The electric field gradient at N1 in 1H-1,2,4-triazole from energy bounds alone

1H-1,2,4-Triazole, C₂H₃N₃, is the planar ring NH–N–CH–N–CH, numbered 1 to 5 in that order. The ring atoms lie on a circle in the yz plane, with z pointing from its centre to N1 and numbers increasing from +z towards +y, and outside bonds are radial. It has N1–N2 = 1.33, N2–C3 = 1.32, C3–N4 = 1.36, N4–C5 = 1.31, C5–N1 = 1.37, N–H = 1.01 and C–H = 1.09 Å. Ĥ is the Coulomb Hamiltonian of 6 π electrons (30 more are frozen) in 5 orbitals: π₁² π₂² π₃² of Hartree–Fock (RHF) in cc-pVDZ, and the 2 virtual π combinations closest to the STO-3G space. Its rounded integrals define a finite-basis problem, not the continuum one. Energies are in mEh, with totals counted from E(RHF) = −240.814 Eh. The Fock levels are π₁ −632 (39% on N1), π₂ −413 (46% on N4), π₃ −366 (37% on N2), π₄ 245 (34% on C5) and π₅ 326 (37% on C3). Percentages are uncertified weights of orbitals on atoms and, below, of vectors in excitations i → a of the RHF determinant (only the largest are listed).

ψ is the lowest of 50 ¹A′ states (in Cs), and A is the electric field gradient at N1, Σq(3x² − r²)/r⁵ over all other charges q, about that nucleus (in a.u.). Operators are projected on these states. Enclose ⟨A⟩ in ψ from the concavity of the lowest energy of Ĥ + λA, using a sharp floor under the second level and these trial states, found anew at each λ in fixed orbitals: Ritz vectors in the Hartree–Fock determinant's Krylov spaces. Bounds are rounded outwards. Widths are taken from the printed bounds; other table entries, intermediate steps and diagnostics use unrounded values.

As exceptions, the worked example's bounds on ⟨A⟩, its δ, each λ* and ratios quoted in the text come from the printed numbers. The Ritz bound U is rounded up, and Temple's L down.

Shell by shell, RHF gives 2.4116 (nuclei and frozen electrons) − 2×0.7307 (π₁) − 2×0.6844 (π₂) − 2×0.1570 (π₃) ≈ −0.733. A's spectrum lies between A₋ = −2.41 and A₊ = 2.53. With ψ as a trial state, the lowest ¹A′ level of Ĥ + λ(A + 0.7) obeys E₀(λ) ≤ E₀(0) + λ(⟨A⟩ + 0.7). So ⟨A⟩ is enclosed by a Ritz bound U ≥ E₀(0) and Temple's L = E − σ²/(β − E) ≤ E₀(±λ), where E and σ are a trial state's mean energy and spread. β is the second level (at λ = 0, 42% π₂ → π₄) rounded down, and is proved by an untimed Cholesky factorization after lifting the lowest state. λ is in mEh per a.u.

Krylov 4 (4 functions) has U = −53.871. At λ = 10, L = −54.8523 − 15.690²/(267 + 54.8523) ≈ −55.618, so ⟨A⟩ ≥ −0.7 + (−55.618 + 53.871)/10 ≈ −0.88. At λ = −10, L = −53.8387 − 12.041²/(272 + 53.8387) ≈ −54.284, so ⟨A⟩ ≤ −0.7 + (−53.871 + 54.284)/10 ≈ −0.65.
λ | E | σ | β | L | ⟨A⟩
−50 | −63.376 | 19.0 | 276 | −64.437 | ≤ −0.48
−20 | −54.758 | 12.3 | 274 | −55.220 | ≤ −0.63
−10 | −53.839 | 12.0 | 272 | −54.284 | ≤ −0.65
−5 | −53.737 | 12.5 | 271 | −54.218 | ≤ −0.63
−2 | −53.789 | 12.9 | 270 | −54.307 | ≤ −0.48
0 | −53.872 | 13.3 | 270 | −54.418 | –
2 | −53.992 | 13.7 | 269 | −54.574 | ≥ −1.06
5 | −54.244 | 14.4 | 268 | −54.887 | ≥ −0.91
10 | −54.852 | 15.7 | 267 | −55.618 | ≥ −0.88
20 | −56.777 | 18.7 | 263 | −57.866 | ≥ −0.90
50 | −68.072 | 27.4 | 246 | −70.457 | ≥ −1.04

Summed over excited states, the uncertified curvature −E₀″(0) is χ = 2×0.668²/324 (42% π₂ → π₄) + 2×0.932²/448 (32% π₂ → π₄) + 2×0.451²/487 (62% π₂ → π₅) + 2×0.707²/553 (51% π₁ → π₄) + … ≈ 0.00999. If the uncertainty δ = U − L(0) = 0.547 and χ stayed constant, ±λ would give a width of 2δ/λ + χλ, which is least, 0.21, at λ* = √(1.094/0.00999) ≈ 10. Of the actual 0.23, rounding aside, about 46% comes from curvature, 38% from the errors of L and the rest from the error of U. Upper bounds E cannot replace L: doing so at λ = ±0.5 would claim [−0.7531, −0.7483], and miss the true −0.7570.

For each trial space, trying round λ in a range set by λ*, the excitation gap and A's spread, and with the width in units of 0.0244, the distance from RHF's −0.7326 to the uncertified true −0.7570:
trial | dimension | ms each | δ | λ* | best λ tried | lower | upper | width
RHF | 1 | <0.1 | 180 | 190 | ±100 | A₋ | 2.2 | 190
Krylov 2 | 2 | <0.1 | 17 | 58 | ±50 | −1.5 | −0.1 | 57
Krylov 4 | 4 | 0.1 | 0.55 | 10 | ±10 | −0.88 | −0.65 | 9.4
Krylov 6 | 6 | 0.2 | 0.022 | 2.1 | ±2 | −0.780 | −0.736 | 1.8
Krylov 8 | 8 | 0.2 | 0.00067 | 0.37 | ±0.5 | −0.7609 | −0.7531 | 0.32

From Krylov 4 to Krylov 8, δ shrinks 820-fold and the width 29-fold. The RHF value, −0.73259, is first excluded by Krylov 6, and Krylov 8 proves that correlation in this space lowers ⟨A⟩ by 0.0205 to 0.0284 a.u. ⟨A⟩ is negative, as Krylov 2 is the first to prove. Of the uncertified shift, −0.0244, changes of occupation (chiefly π₁ −0.021, π₂ −0.037, π₃ −0.067, π₄ +0.071 and π₅ +0.054) supply −0.0051. The other −0.0193 is off-diagonal, A_pq times the density matrix, with its largest terms from π₂–π₄ (2×0.754×(−0.0146) ≈ −0.022), π₁–π₂ (2×0.719×(−0.0124) ≈ −0.018) and π₁–π₄ (2×0.786×0.00939 ≈ 0.015).